A bulk donor with Weyl spin–orbit coupling, in a Zeeman field

In effective atomic units, H = ½p² + 1.5σ·p − ½σ_z − 1/r, with Pauli matrices σ. Enclose E, the lowest level with J_z = L_z + σ_z/2 = 3/2, in the 3D continuum.

Bounds are rounded outwards (lower ones down, upper ones up). Gaps and percentages come from the printed numbers.

Without the attraction, H₀ has the lowest band ½p² − √((1.5p_x)² + (1.5p_y)² + (1.5p_z − 0.5)²). At its minimum the spin lies along the field, and the energy is E₀ = −1.5²/2 − 0.5 = −1.625.

Absorbing the coupling into a matrix gauge field costs at most (2.25 + 2.25 + 2.25)/2, so the diamagnetic inequality gives E ≥ −0.5 − 3.375 − 0.5 = −4.375. Giving 0.125p² to the attraction puts its lowest level in this sector, n = 2, at −0.125/0.25. Then the band of H₀ − 0.125p² starts at −1.5²/1.5 − 0.5 = −2. Together, E ≥ −2.5000. From above, the trial function r e^(−λr) with nℓ, m, spin = 2p, 1, ↑ has ⟨H⟩ = 0.5λ² − 0.5λ − 0.5, and λ = 0.5 gives E ≤ −0.625.

To prove E ≥ ε, show that H − ε has no negative eigenvalue. For a share t of the kinetic energy, write H − ε = [t(p² + λ²)/2 − 1/r] + W. The bracket is diagonal in the Sturmians, which are Coulomb functions with the common exponent λ and ⟨1/r⟩ = 1, here times i^ℓ. Its entries are tλn − 1, with n = radial nodes + ℓ + 1, so only the first few are negative. If W ≥ 0, then W ≥ WP(PWP)⁻¹PW for any projector P (Aronszajn), and with P on a few Sturmians that leaves a finite matrix. For one function φ, with w = ⟨s, Wφ⟩ on each Sturmian s, the determinant changes sign, so that one negative eigenvalue is lifted, if ⟨φ, Wφ⟩ + Σw²/(tλn − 1) < 0. Sturmians left out of a table have w = 0.

Take t = 0.21, λ = 2 and ε = −2.35. Then the band of H₀ − 0.105p² starts at −1.5²/1.58 − 0.5 = −152/79. That is at least ε + tλ²/2 = −1.93, so W ≥ 0. For the single Sturmian φ with nℓ, m, spin = 2p, 1, ↑,
  Wφ = [3.16/r + 0.35 + 1.5σ·p − ½σ_z]φ.
The table has each operator's element between s and φ at λ = 1. By scaling, w is their sum with the weights 0.35/2 = 0.175, 1.5 and −0.5/2 = −0.25, plus 3.16 for s = φ.
s (nℓ, m, spin) | overlap | σ·p | σ_z | w | tλn − 1 | w²/(tλn − 1)
2p, 1, ↑ | 2 | 0 | 2 | 3.010 | −0.16 | −56.63
3p, 1, ↑ | −1 | 0 | −1 | 0.07500 | 0.26 | 0.022
3d, 2, ↓ | 0 | −2 | 0 | −3.000 | 0.26 | 34.62
3d, 1, ↑ | 0 | 1 | 0 | 1.500 | 0.26 | 8.654
The last column and ⟨φ, Wφ⟩ = 3.010 add up to −10 < 0. That lifts the bracket's only negative entry, so E ≥ −2.35.

Now P takes all Sturmians with n ≤ N. The upper bound is Rayleigh–Ritz's in the same shells, with its own λ, and both are checked in interval arithmetic.
N | functions | λ | t | lower | upper | gap/binding | seconds, given λ
2 | 1 | 1.9 | 0.22 | −2.34 | −0.6 | 4.8 | 0.009
3 | 4 | 2 | 0.162 | −2.18 | −1.78 | 1.1 | 0.01
4 | 9 | 2 | 0.14 | −2.11 | −1.907 | 0.56 | 0.01
6 | 25 | 2 | 0.117 | −2.013 | −1.975 | 0.10 | 0.01
8 | 49 | 2 | 0.11 | −1.9914 | −1.9857 | 0.016 | 0.01
11 | 100 | 2 | 0.11 | −1.98774 | −1.987469 | 7.5e-4 | 0.02
15 | 196 | 2 | 0.11 | −1.9875700 | −1.9875655 | 1.2e-5 | 0.04
21 | 400 | 2 | 0.11 | −1.9875673348 | −1.9875673260 | 2.4e-8 | 0.2
The binding energy obeys 0.3625673260 ≤ E₀ − E ≤ 0.3625673348, and relative gaps use its lower end. The earlier lower bounds fall short of the best upper one by 658% (diamagnetic inequality), 141% (shared kinetic energy) and 99.96% (one-function projection).

Perturbation theory from −1/8 adds −0.5 at first order, and −5.625 (ℓ = 2) at second order. Its total, −6.25, is below the best lower bound by 1180% of the binding energy.

Keeping only the lowest angular momenta, at N = 15 and the same λ, with t searched afresh:
max ℓ | its weight in ψ at N = 21 (uncertified) | lower | upper
1 | 0.3525 | −2.35 | −0.6
2 | 0.4332 | −2.15 | −1.88
3 | 0.1650 | −2.040 | −1.965
4 | 0.0402 | −1.999 | −1.9830
5 | 0.0076 | −1.9890 | −1.98675

The best Ritz function's moments (uncertified), with the first trial's in brackets, are ⟨1/r⟩ ≈ 0.627 (0.250), ⟨r⟩ ≈ 1.92 (5.00), ⟨σ·p⟩ ≈ −1.72 (0) and ⟨σ_z⟩ ≈ 0.761 (1.00).

Varying the Zeeman field:
Zeeman field | E₀ | binding at least | at most
0 | −1.125 | 0.58105 | 0.58109
0.25 | −1.375 | 0.44057 | 0.44058
0.5 | −1.625 | 0.36256 | 0.36257
1 | −2.125 | 0.28232 | 0.28233
2 | −3.125 | 0.21816 | 0.21817

The sector's lowest level of H + gσ_z is concave in g, and its slope is the mean ⟨σ_z⟩. So the chords between lower bounds at ±g and E ≤ −1.9875673260 enclose that mean.
g | lower at g | lower at −g | mean ≥ | ≤
0.1 | −1.9139381394 | −2.0658025059 | 0.736 | 0.783
0.01 | −1.9799762987 | −1.9952040816 | 0.7591 | 0.7637
0.002 | −1.9860454309 | −1.9890910671 | 0.76094 | 0.76188